Two-mode Rabi model: fourth level of a sector

A doublet (σz = ±1, σ₊ = σ₋† = |↑⟩⟨↓|) couples to untruncated oscillators a and b. In units of a's quantum,
H = a†a + b†b + σz + 0.6(ab + a†b†)(σ₊ + σ₋).
Enclose the fourth-lowest eigenvalue E among the states that H connects to |0,0,↓⟩ (no quanta in a, none in b).

Bounds are rounded outwards (lower ones down, upper ones up). Gaps come from the printed numbers.

abσ₊ annihilates |0,0,↓⟩, and a†b†σ₊ and a†b†σ₋ alternately generate |0,0,↓⟩, |1,1,↑⟩, |2,2,↓⟩, |3,3,↑⟩, |4,4,↓⟩, …. In this chain d(n) = ⟨n|H|n⟩ and β(n) = ⟨n−1|H|n⟩², counting sites from 0.
|2j,2j,↓⟩: d(2j) = 2j + 2j − 1 = 4j − 1, β(2j) = 0.36(2j)².
|2j+1,2j+1,↑⟩: d(2j+1) = (2j+1) + (2j+1) + 1 = 4j + 3, β(2j+1) = 0.36(2j+1)².
Thus d = −1, 3, 3, 7, 7, 11, 11, 15, … and β = 0, 0.36, 1.44, 3.24, 5.76, 9, 12.96, 17.64, ….

For any weight q > 0, a link can lower the energy by at most qψ(n)² + (β/q)ψ(n−1)², by a completed square. So H ≥ diag R, with R(n) = d(n) − q(n) − β(n+1)/q(n+1) and q(0) = 0. For the tail, q(2j) = 0.8(2j) and q(2j+1) = 0.8(2j+1) give
R(2j) = 4j − 1 − 0.8(2j) − 0.45(2j+1) = 1.5j − 1.45,
R(2j+1) = 4j + 3 − 0.8(2j+1) − 0.45(2j+2) = 1.5j + 1.3.
Beyond site 12, R(n) ≥ R(14) = 9.05 ≥ x = 4.323, so there the pivots of H − x, eliminated inwards by p(n) = d(n) − x − β(n+1)/p(n+1), are at least q(n). From q(13) = 10.4, rounding down:
p(12): 18.677 − 60.84/10.4 → 12.827
p(11): 18.677 − 51.84/12.827 → 14.635
p(10): 14.677 − 43.56/14.635 → 11.7
p(9): 14.677 − 36/11.7 → 11.6
p(8): 10.677 − 29.16/11.6 → 8.163
p(7): 10.677 − 23.04/8.163 → 7.854
p(6): 6.677 − 17.64/7.854 → 4.431
p(5): 6.677 − 12.96/4.431 → 3.752
p(4): 2.677 − 9/3.752 → 0.278
p(3): 2.677 − 5.76/0.278 → −18.043
p(2): −1.323 + 3.24/18.043 → −1.144
p(1): −1.323 + 1.44/1.144 → −0.065
p(0): −5.323 + 0.36/0.065 → 0.215
With three negative pivots, Sylvester's law of inertia allows at most three levels below x, so E ≥ 4.323.

Cutting the chain after site 12 can only raise each level (Ritz). At x = 4.325, rounding up:
p(12): 18.675 → 18.675
p(11): 18.675 − 51.84/18.675 → 15.9
p(10): 14.675 − 43.56/15.9 → 11.936
p(9): 14.675 − 36/11.936 → 11.659
p(8): 10.675 − 29.16/11.659 → 8.174
p(7): 10.675 − 23.04/8.174 → 7.857
p(6): 6.675 − 17.64/7.857 → 4.43
p(5): 6.675 − 12.96/4.43 → 3.75
p(4): 2.675 − 9/3.75 → 0.275
p(3): 2.675 − 5.76/0.275 → −18.27
p(2): −1.325 + 3.24/18.27 → −1.147
p(1): −1.325 + 1.44/1.147 → −0.069
p(0): −5.325 + 0.36/0.069 → −0.107
Four are negative, so E < 4.325.

Likewise, with more digits and enough sites to converge, for levels 1 to 5:
level | uncoupled | lower | upper
1 | −1 | −1.0973 | −1.0972
2 | 3 | 1.4148 | 1.4149
3 | 3 | 3.3663 | 3.3664
4 | 7 | 4.3241 | 4.3242
5 | 7 | 6.0900 | 6.0901
Levels 3 and 4 stay at least 0.957 apart.

Levels 3 to 5 have the mean spacing D ≈ 1.36. Each row is a separate certificate, whose pivots keep more digits than the worked ones.
last site kept | lower (pivots) | upper (chain cut there) | gap/D | time
3 | 1.55 (tail) | 7.74 | 4.6 | 3 ms
5 | 3.05 (tail) | 4.68 | 1.2 | 3 ms
7 | 4.301 | 4.372 | 0.052 | 3 ms
10 | 4.3228 | 4.3252 | 0.0018 | 5 ms
14 | 4.3241722 | 4.3241766 | 3.2e-6 | 5 ms
17 | 4.324174732 | 4.324174755 | 1.7e-8 | 4 ms
(tail): set by the least R further out.

The uncertified eigenvector's largest weights are 28% on |2,2,↓⟩, 25% on |1,1,↑⟩ and 21% on |4,4,↓⟩, with ⟨a†a⟩ ≈ 3.09, ⟨b†b⟩ ≈ 3.09 and ⟨σz⟩ ≈ −0.169.